Proving the ground-state spin of a complete bipartite graph of 2 and 5 sites as a site energy varies

The seven sites have one orbital each, and the 10 bonds are 2–3, 1–3, 1–4, 1–5, 1–6, 1–7, 2–4, 2–5, 2–6 and 2–7. The Hamiltonian is H = −t Σ hᵢⱼ + Σ εᵢnᵢ + U Σ nᵢ↑nᵢ↓, where hᵢⱼ = Σσ (c†ᵢσ cⱼσ + h.c.) hops along a bond. Here t = 1 and U = 4, so energies are in units of t. The site energy εᵢ is −1 on sites 3, 4, 5, 6 and 7, and 0 elsewhere.

Let H(λ) be this Hamiltonian with the energy of sites 1 and 2 lowered by λ. E(S) is the finite model's lowest energy with six electrons and total spin S. Which spin is lowest at each point of 0.5 ≤ λ ≤ 2?

Lower bounds are rounded down, intervals where the spin is proved are rounded inwards, and those that contain a crossing outwards. Percentages come from the printed intervals.

Values on a grid prove nothing in between, but each E is a minimum of functions linear in λ, and so is concave. It therefore lies above the chord through any two lower bounds, between their points, and below the straight line ⟨H(λ)⟩ of any one trial state, whose slope is that state's occupation of the shifted sites, with a minus sign. The lower bounds below come from verified Cholesky factorizations (the numbers of multiplets are 490 for S = 0 and 140 for S = 2; 0.4 s in all), and the lines from the lowest state at each point, rounded upwards.

λ | E(0) ≥ | line above E(0) | E(2) ≥ | line above E(2) | other spins ≥
0.5 | −9.5743 | −8.69 − 1.7684λ | −10.0354 | −9.481 − 1.1086λ | −9.6640
1.2 | −10.8439 | −8.6133 − 1.8587λ | −10.8426 | −9.4054 − 1.1975λ | −10.8003
1.5 | −11.4072 | −8.5616 − 1.8969λ | −11.2076 | −9.3539 − 1.2357λ | −11.3567
2 | −12.3715 | −8.4513 − 1.96λ | −12.1345 | −8.2203 − 1.957λ | −12.3106

The lines above E(0) from λ = 1.5 and 2 meet at λ ≈ 1.74802, at a height of −11.8774. The nearest rival chord, under the other spins, is at −11.8299 there and clears both ends too, so S = 0 on that whole interval. Between λ = 0.5 and 1.2, the chord under E(0) minus the line −9.481 − 1.1086λ above E(2) goes from 0.4610 to −0.03258, which gives S = 2 from 0.5 up to 1.153. Between λ = 1.5 and 1.2, the chord under E(2) minus the line −8.5616 − 1.8969λ above E(0) goes from 0.19935 to −0.00472, which gives S = 0 from 1.5 down to 1.207. The points were chosen one at a time, each near the middle of a long stretch that was still open. Using every interval's chords and the lines from its two ends, they decide this much:

point added | proved | share of the range left open
0.5 and 2 | S = 2 on (0.5, 1.06); S = 0 on (1.69, 2) | 42%
1.5 | S = 2 on (0.5, 1.16); S = 0 on (1.26, 2) | 6.7%
1.2 | S = 2 on (0.5, 1.1975); S = 0 on (1.1984, 2) | 0.060%

The quintet and the singlet cross somewhere in 1.1975 ≤ λ ≤ 1.1984. At λ = 1.2 their lines' slopes are −1.1975 and −1.8587, so raising λ favours the singlet.